Intermediate Hamiltonians for a Woods–Saxon well

In the continuum in three dimensions, H = −21∇² + V(r), in MeV and fm, with V(r) = −50/(1 + e^((r − 5.5)/0.8)). Bound the lowest level E with ℓ = 0 and with ℓ = 1, by splitting off a solvable Coulomb Hamiltonian H₀ and projecting the rest on N functions. Errors, in brackets, are relative to the binding energy.

Bounds are rounded outwards (lower ones down, upper ones up), and the Sturmians' κ and Z in the safe direction. Errors come from the printed numbers.

Write H = H₀ + W with W > 0. By Cauchy–Schwarz, W ≥ Σ|i⟩(B⁻¹)ᵢⱼ⟨j| for any N functions, where Bᵢⱼ = ⟨i|1/W|j⟩. Bazley takes H₀'s lowest eigenstates, so the levels are bounded below by those of an N×N matrix, but capped at the first level of H₀ that is left out. Ritz's upper bound uses ⟨i|W|j⟩ in place of B⁻¹. Integrals and eigenvalues are enclosed in interval arithmetic, and errors are measured from the middle of a validated node count's interval. The tables give that matrix's lowest eigenvalue, the cap, and the resulting bounds.

For ℓ = 0, −41.31007 < E < −41.31006, and the next level is between −23.66 and −23.65. The base potential −185/r leaves W = 185/r − 50/(1 + e^(1.25r − 6.875)). H₀'s levels begin −34225/84, −34225/336 and −34225/756, and its first two reduced radial functions are r e^(−185r/42) and (1 − 185r/84)r e^(−185r/84). In the first, ⟨1/W⟩ ≈ 0.002108759, whose inverse 474.213 replaces ⟨W⟩ ≈ 764.963. For N = 2, with normalized functions, B ≈ [[0.002108759, −0.001012532], [−0.001012532, 0.01413124]] and B⁻¹ ≈ [[491.109, 35.1889], [35.1889, 73.2866]].
N | matrix's lowest | cap | lower | Ritz | lower, next level
1 | 66.8 | −34225/336 | −101.9 (147%) | 358 (967%) | −101.9 (331%)
2 | −38.69 | −34225/756 | −45.3 (9.7%) | −24.1 (42%) | −45.3 (92%)
3 | −42.168 | −25.4650 | −42.17 (2.1%) | −41.02 (0.70%) | −28.5 (20%)
4 | −42.098 | −1369/84 | −42.10 (1.9%) | −41.03 (0.68%) | −27.7 (17%)
6 | −41.900 | −8.31511 | −41.90 (1.4%) | −41.10 (0.51%) | −26.1 (10%)
The cap sets the lower bound on E at N = 1 and 2.

The deeper base −410/r, tuned for N = 6, has the levels −42025/21, −42025/84 and −42025/189. In its lowest state, ⟨1/W⟩ ≈ 0.000384430, whose inverse 2601.25 replaces ⟨W⟩ ≈ 3952.44. For N = 2, with normalized functions, B ≈ [[0.000384430, −0.000149494], [−0.000149494, 0.00164417]] and B⁻¹ ≈ [[2696.60, 245.185], [245.185, 630.503]].
N | matrix's lowest | cap | lower | Ritz | lower, next level
1 | 600.1 | −42025/84 | −501 (1110%) | 1952 (4830%) | −501 (2020%)
2 | 38.67 | −42025/189 | −223 (440%) | 76 (284%) | −223 (843%)
3 | −25.92 | −42025/336 | −125.1 (203%) | −19.0 (54%) | −126 (433%)
4 | −39.64 | −1681/21 | −80.1 (94%) | −37.9 (8.3%) | −80.1 (239%)
6 | −41.3677 | −40.8406 | −41.368 (0.14%) | −41.264 (0.11%) | −40.9 (73%)
The cap sets the lower bound on E at N = 1, 2, 3 and 4.

Bound Coulomb states are not complete, but the Sturmians Sₙ, which are r e^(−κr) times Laguerre polynomials orthonormal in the weight 1/r, are. With a base −Z/r, they make H₀ + 21κ² diagonal, with entries 42κ(n + 1) − Z for n = 0, 1, …. Projecting W on Sₙ/r then proves E ≥ −21κ² if that diagonal plus B⁻¹ is positive, and no omitted entry is negative. Any Z ≥ 176 keeps W positive, and Z is taken about as large as the omitted entries allow. The Ritz column uses its own κ, at which −21κ² is its result. For N = 1, κ = 2.21 and Z = 185 give the entries −92.18 and 0.64, and B⁻¹ ≈ 160.542 lifts the first to 68. For N = 2, κ = 1.469 and Z = 185 give the entries −123.302, −61.604 and 0.094. Then B ≈ [[0.006875609, −0.001685467], [−0.001685467, 0.01098755]], and the sum [[27.8225, 23.1822], [23.1822, 32.9642]] has determinant 380.
N | κ | Z | lower | Sturmian Ritz | time
1 | 2.21 | 185 | −102.6 (148%) | −24.4 (41%) | 0.3 s
2 | 1.469 | 185 | −45.4 (9.9%) | −36.7 (11%) | 0.8 s
3 | 1.4049 | 236 | −41.45 (0.34%) | −40.63 (1.6%) | 1.1 s
4 | 1.4032 | 294 | −41.349 (0.094%) | −41.16 (0.36%) | 1.5 s
6 | 1.402603 | 412 | −41.3132 (0.0076%) | −41.294 (0.039%) | 2.3 s
From below, four Sturmians beat the best result with six bound states.

For ℓ = 1, −33.85535 < E < −33.85534, and the next level is between −14.30 and −14.29. With the base −185/r, H₀'s levels begin −34225/336, −34225/756 and about −25.4650, and its first two reduced radial functions are r²e^(−185r/84) and (1 − 185r/252)r²e^(−185r/126). In the first, ⟨1/W⟩ ≈ 0.01048136, whose inverse 95.4075 replaces ⟨W⟩ ≈ 153.991. For N = 2, with normalized functions, B ≈ [[0.01048136, −0.01065270], [−0.01065270, 0.1106426]] and B⁻¹ ≈ [[105.756, 10.1822], [10.1822, 10.0185]].
N | matrix's lowest | cap | lower | Ritz | lower, next level
1 | −6.45 | −34225/756 | −45.3 (34%) | 52.2 (254%) | −45.3 (217%)
2 | −37.74 | −25.4650 | −37.8 (12%) | −31.1 (8.1%) | −25.5 (78%)
3 | −36.55 | −1369/84 | −36.6 (8.1%) | −32.4 (4.3%) | −16.8 (18%)
4 | −35.81 | −11.3178 | −35.9 (6.0%) | −33.02 (2.5%) | −16.7 (17%)
6 | −35.18 | −6.36626 | −35.2 (4.0%) | −33.41 (1.3%) | −16.7 (17%)
The cap sets the lower bound on E at N = 1.

The deeper base −360/r, tuned for N = 6, has the levels −2700/7, −1200/7 and −675/7. In its lowest state, ⟨1/W⟩ ≈ 0.00179784, whose inverse 556.223 replaces ⟨W⟩ ≈ 721.542. For N = 2, with normalized functions, B ≈ [[0.001797840, −0.0007403154], [−0.0007403154, 0.005306625]] and B⁻¹ ≈ [[590.124, 82.3268], [82.3268, 199.929]].
N | matrix's lowest | cap | lower | Ritz | lower, next level
1 | 170.5 | −1200/7 | −172 (408%) | 336 (1090%) | −172 (1100%)
2 | −4.02 | −675/7 | −96.5 (185%) | 11.2 (133%) | −96.5 (575%)
3 | −31.50 | −432/7 | −61.8 (83%) | −28.3 (16%) | −61.8 (332%)
4 | −33.8354 | −300/7 | −42.9 (27%) | −33.68 (0.52%) | −42.9 (200%)
6 | −33.86432 | −675/28 | −33.8644 (0.027%) | −33.842 (0.039%) | −24.2 (69%)
The cap sets the lower bound on E at N = 1, 2, 3 and 4.

With Sturmians, the entries are 42κ(n + 2) − Z. For N = 1, κ = 1.47 and Z = 185 give the entries −61.52 and 0.22, and B⁻¹ ≈ 101.748 lifts the first to 40. For N = 2, κ = 1.2791 and Z = 214 give the entries −106.5556, −52.8334 and 0.8888. Then B ≈ [[0.008020967, −0.003004174], [−0.003004174, 0.01229759]], and the sum [[30.6736, 33.5237], [33.5237, 36.6728]] has determinant 1.0.
N | κ | Z | lower | Sturmian Ritz | time
1 | 1.47 | 185 | −45.4 (34%) | −23.5 (31%) | 0.3 s
2 | 1.2791 | 214 | −34.36 (1.5%) | −32.1 (5.2%) | 0.6 s
3 | 1.2723 | 267 | −34.00 (0.43%) | −33.35 (1.5%) | 1.0 s
4 | 1.27033 | 320 | −33.889 (0.099%) | −33.61 (0.72%) | 1.3 s
6 | 1.269802 | 426 | −33.8604 (0.015%) | −33.825 (0.090%) | 2.3 s
From below, six Sturmians beat the best result with six bound states.